Interstitial ordering on the honeycomb lattice, with a hard core, V₄, V₅ and V₇

The infinite honeycomb lattice consists of the integer points (x, y) with x − y not divisible by 3, with metric R² = x² + xy + y². Each site has an occupation n = 0 or 1, and H = Σ V nᵢnⱼ, counting each pair once, with couplings labelled by symmetry class. No two particles may form a pair of class 1, 2 or 3. The particles model guest atoms in one gallery of prismatic sites, ignoring any lower symmetry of the host.

class | R² | example | pairs per site
1 | 1 | (1,0) to (0,1) | 3/2
2 | 3 | (2,0) to (0,1) | 3
3 | 4 | (−1,0) to (1,0) | 3/2
4 | 7 | (−2,0) to (0,1) | 3
5 | 9 | (−2,0) to (1,0) | 3
7 | 13 | (4,0) to (0,1) | 3

Bound the least energy per site E₀ at each filling θ from 0 to close packing, for (V₄, V₅, V₇) = (6, 1, −1), (5, 1, −2), (−5, 1, 2), (3, 3, 1) and (3, 2, 1).

With spatial averages θ = ⟨n⟩ and P = ⟨nᵢnⱼ⟩, the energy per site is E = 3V₄P₄ + 3V₅P₅ + 3V₇P₇. An inequality that holds in every state of a small cluster can be averaged over all the cluster's symmetry images. That makes it a linear constraint on these moments in any configuration, periodic or not. Below, a, b, c, … are the values on a cluster's sites, in order, and brackets give the classes of their pairs. Coexisting domains of two structures attain the chord between their points (θ, E). Kanamori's method proves a chord to be E₀ by writing E minus the chord as a sum of nonnegative terms.

For (6, 1, −1), E = 18P₄ + 3P₅ − 3P₇. A search of periodic cells suggests these structures, with moments (θ, P₄, P₅, P₇):
I: the empty lattice; (0, 0, 0, 0); E = 0
II: particles only where 2x + 7y ≡ 1, 14 mod 36 (24-site cell); (1/12, 0, 0, 1/24); E = −1/8
III: particles only at (2,−3), (−8,0), (4,0), (0,1), (−6,2), (3,4), with periods (5,5), (9,−9) (60-site cell); (1/10, 0, 0, 1/30); E = −1/10
IV: particles only at (1,0), with periods (2,2), (−2,4) (8-site 2×2 cell); (1/8, 0, 0, 0); E = 0
V: particles only at (0,1), with periods (3,0), (0,3) (6-site √3×√3 cell); (1/6, 0, 1/6, 0); E = 1/2

On the triangle a (1,−1), b (4,0), c (0,1) [ac excluded; ab, bc in class 7], the integer N = a−b+c has ⟨N⟩ = θ and ⟨N²⟩ = 3θ − 4P₇, so N(N−1) ≥ 0 gives L₁ = θ − 2P₇ ≥ 0.
Chord I–II is exact, as E + (3/2)θ = (3/2)L₁ + 18P₄ + 3P₅ ≥ 0.
On the 18-site cluster a (0,−2), b (2,−2), c (0,−1), d (1,−1), e (3,−1), f (−2,0), g (−1,0), k (1,0), l (2,0), m (−1,1), o (0,1), p (2,1), r (−3,2), s (−2,2), t (0,2), u (1,2), v (−2,3), w (−1,3), add these lines, whose means follow the arrows:
  6(p + v) + 3(u + w) + 2c − 4(a + b + d + f + g + k + l + m + o + s + t) → −24θ
  7(bg + df) + 4(ak + am + bo + cl + cs + dt + fo + gt + ks + lm) → 54P₄
  6(ce + cr) + 4(ao + bm + ds + fk + gl) + 3(du + gw) − 2ct − 6(kv + mp) → 24P₅
  −3(bu + fw) − 6(dv + gp + lv + ps) − 9(cu + cw) → −48P₇
  4(al + as + bf + bt + ft + ls) − 3(dw + gu) − 6(cp + cv + pv) → 0, in a further class 6, with R² = 12
  4(at + bs + fl) − 6(ew + ru) → 0, in a further class 8, with R² = 16
  6(br + ef) + 3(au + aw) − 3(bv + fp) − 6(ev + pr) → 0, in a further class 10, with R² = 21
Over 250 allowed states the least sum is −4, so L₂ = 2 − 12θ + 27P₄ + 12P₅ − 24P₇ ≥ 0.
Chord II–III is exact, as E − ((3/2)θ − 1/4) = (1/8)L₂ + (117/8)P₄ + (3/2)P₅ ≥ 0.
On a (2,−2), b (0,−1), c (1,−1), d (3,−1), e (−1,0), f (1,0), g (2,0), k (−1,1), l (0,1), m (2,1), o (0,2), p (1,2), add:
  e + p − (a + b + c + d + f + g + k + l + m + o) → −8θ
  2(ae + dp) + al + bg + cm + co + dl + gk → 10P₄
  ak + am + bd + bo + do + km − (cp + eg) → 4P₅
  −(ap + bp + de + em) → −4P₇
  ao + bm + dk − 3ep → 0, in class 6
Over 49 allowed states the least sum is −1, so L₃ = 1 − 8θ + 10P₄ + 4P₅ − 4P₇ ≥ 0.
Chord III–IV is not proved: E − (4θ − 19/36) = (1/18)L₂ + (5/12)L₃ + (37/3)P₄ + (2/3)P₅ ≥ 0 falls 1/36 short, at moments (1/9, 0, 0, 1/36) for which no structure was found.
On a (0,−1), b (1,−1), c (−1,0), d (1,0), e (2,0), f (−1,1), g (0,1), k (2,1), l (−2,2), m (0,2), o (−2,3), add:
  2(k + o) − 4(a + b + c + d + e + f + g + l + m) → −32θ
  5(ae + al) + 4(bm + cm + dl + ef) → 26P₄
  4(am + bl + ce) − 2(do + fk) → 8P₅
  −2(bo + ck + eo + kl) → −8P₇
  4el − (ak + ao) − 2ko → 0, in class 6
Over 41 allowed states the least sum is −4, so L₄ = 2 − 16θ + 13P₄ + 4P₅ − 4P₇ ≥ 0.
Chord IV–V is exact, as E − (12θ − 3/2) = (3/4)L₄ + (33/4)P₄ ≥ 0.
On the regular hexagon a (1,0), b (2,0), c (0,1), d (2,1), e (0,2), f (1,2) [all pairs excluded], only one particle fits, so L₅ = 1 − 6θ ≥ 0.
Also 1/6 − θ = (1/6)L₅, so V is close-packed.

So at chemical potential μ the ground state has θ = 1/12 for −3/2 < μ < 3/2. This leaves out the structures next to an unproved chord. A linear program at fixed θ also bounds E₀, starting from the range that the one-site moment leaves each term alone (Fréchet's inequalities). The table gives its bound at the θ of II, III, IV and V as larger clusters are admitted, and the worst gap there, relative to |E| = 1/2 of V.

θ | 1/12 | 1/10 | 1/8 | 1/6 | gap
each term alone (Fréchet) | −1/4 | −3/10 | −3/8 | −1/2 | 200%
plus L on ≤ 3 sites | −1/8 | −3/20 | −3/16 | −1/4 | 150%
plus L on ≤ 6 sites | −1/8 | −3/20 | −3/16 | −1/4 | 150%
plus L on ≤ 11 sites | −1/8 | −3/20 | 0 | 1/2 | 10%
plus L on ≤ 12 sites | −1/8 | −3/20 | 0 | 1/2 | 10%
plus L on ≤ 18 sites | −1/8 | −1/10 | 0 | 1/2 | 0

For (5, 1, −2), E = 15P₄ + 3P₅ − 6P₇. The candidates are:
I: θ = 0, E = 0
II: θ = 1/12, E = −1/4
VI: particles only where 7x − y ≡ 1, 5 mod 24 (16-site cell); (1/8, 0, 1/24, 1/24); E = −1/8
V: θ = 1/6, E = 1/2

Chord I–II is exact, as E + 3θ = 3L₁ + 15P₄ + 3P₅ ≥ 0.
Chord II–VI is exact, as E − (3θ − 1/2) = (1/4)L₂ + (33/4)P₄ ≥ 0.
On a (1,−1), b (1,0), c (4,0), d (0,1) [ab, ad, bd excluded; bc in 5; ac, cd in 7], N = a+b−c+d has ⟨N⟩ = 2θ and ⟨N²⟩ = 4θ − 2P₅ − 4P₇, so N(N−1) ≥ 0 gives L₆ = θ − P₅ − 2P₇ ≥ 0.
Chord VI–V is exact, as E − (15θ − 2) = L₄ + L₆ + 2P₄ ≥ 0.
So θ = 1/12 for −3 < μ < 3 and θ = 1/8 for 3 < μ < 15. At θ = 1/6 the linear program's bound, with Fréchet's inequalities always kept, drops from 1/2 to 1/6 without L₄ and 5/13 without L₆. No other single L matters there.

For (−5, 1, 2), E = −15P₄ + 3P₅ + 6P₇. The candidates are:
I: θ = 0, E = 0
VII: particles only where 7x − y ≡ 1, 11, 23, 28, 41, 46 mod 57 (38-site √19×√19 cell); (3/19, 3/38, 0, 0); E = −45/38
VIII: particles only where 4x − y ≡ 1, 8 mod 18 (12-site cell); (1/6, 1/12, 0, 1/36); E = −13/12

On a (1,0), b (0,1), c (3,1), d (0,2) [ab, ad, bd excluded; ac, cd in 4; bc in 5], N = a+b−c+d has ⟨N⟩ = 2θ and ⟨N²⟩ = 4θ − 4P₄ − 2P₅, so N(N−1) ≥ 0 gives L₇ = θ − 2P₄ − P₅ ≥ 0.
Chord I–VII is exact, as E + (15/2)θ = (15/2)L₇ + (21/2)P₅ + 6P₇ ≥ 0.
On a (2,−3), b (0,−2), c (2,−2), d (3,−2), e (0,−1), f (1,−1), g (3,−1), k (4,−1), l (−1,0), m (1,0), o (2,0), p (−1,1), r (0,1), s (2,1), t (3,1), u (−2,2), v (0,2), w (1,2), β (−1,3), add:
  −2(d + l + m + w) − 4(c + e + f + g + o + p + r + s + v) → −44θ
  2(cr + eo + fs + fv + gr + op) + cl + de + ds + gw + lv + pw − (am + bm + km + mt + mu + mβ) → 12P₄
  2(cp + cs + eg + ev + gv + ps) + al + bd + dt + kw + lβ + uw − (ao + br + fk + fu + oβ + rt) → 12P₅
  ap + bg + ct + cw + dp + dv + ew + eβ + gl + kv + ls + su → 12P₇
  2(cv + es + gp) − 2(ak + bu + tβ) → 0, in class 6
  at + au + bk + bβ + kβ + tu − (aw + bw + du + dβ + kl + lt) → 0, in class 10
Over 336 allowed states the least sum is −6, so L₈ = 3 − 22θ + 6P₄ + 6P₅ + 6P₇ ≥ 0.
Chord VII–VIII is exact, as E − ((23/2)θ − 3) = (21/2)L₇ + L₈ + (15/2)P₅ ≥ 0.
So θ = 3/19 for −15/2 < μ < 23/2. At θ = 3/19 the linear program's bound drops from −45/38 to −45/19 without L₇. No other single L matters there.

For (3, 3, 1), E = 9P₄ + 9P₅ + 3P₇. The candidates are:
I: θ = 0, E = 0
IV: θ = 1/8, E = 0
VIII: θ = 1/6, E = 5/6

Chord I–IV is exact, as E = 9P₄ + 9P₅ + 3P₇ ≥ 0.
On a (0,−1), b (1,−1), c (−1,0), d (1,0), e (2,0), f (−1,1), g (0,1), k (0,2) [ab, ac, ad, af, ag, bc, bd, be, bf, bg, cd, cf, cg, de, df, dg, dk, eg, ek, fg, fk, gk excluded; ae, bk, ck, ef in 4; ak, ce in 5], N = a+b+c+d+e+f+g+k has ⟨N⟩ = 8θ and ⟨N²⟩ = 8θ + 8P₄ + 4P₅, so (N−1)(N−2) ≥ 0 gives L₉ = 1 − 8θ + 4P₄ + 2P₅ ≥ 0.
Chord IV–VIII is not proved: E − (20θ − 51/20) = (1/5)L₈ + (39/20)L₉ + (39/10)P₅ + (9/5)P₇ ≥ 0 falls 1/20 short, at moments (3/20, 1/20, 0, 0) for which no structure was found.
At θ = 1/6 the linear program's bound drops from 5/6 to 3/4 without L₈ and 37/51 without L₉. No other single L matters there.

For (3, 2, 1), E = 9P₄ + 6P₅ + 3P₇. The candidates are:
I: θ = 0, E = 0
IV: θ = 1/8, E = 0
IX: particles only at (0,−4), (−4,−2), (2,−2), (4,−1), (−2,0), (0,1), (5,1), (7,2), (2,3), (−1,4), (4,5), (7,5), with periods (11,−1), (1,10) (74-site √37×√37 cell); (6/37, 5/74, 1/74, 1/74); E = 27/37
VIII: θ = 1/6, E = 5/6

Chord I–IV is exact, as E = 9P₄ + 6P₅ + 3P₇ ≥ 0.
Chord IV–IX is not proved: E − ((216/11)θ − 549/220) = (9/55)L₈ + (441/220)L₉ + (111/110)P₅ + (111/55)P₇ ≥ 0 falls 9/220 short, at moments (3/20, 1/20, 0, 0) for which no structure was found.
Chord IX–VIII is exact, as E − (23θ − 3) = (1/2)L₈ + (3/2)L₉ ≥ 0.
At θ = 1/6 the linear program's bound drops from 5/6 to 3/4 without L₈ and 37/51 without L₉. No other single L matters there.

The searches whose results were kept took 2 s.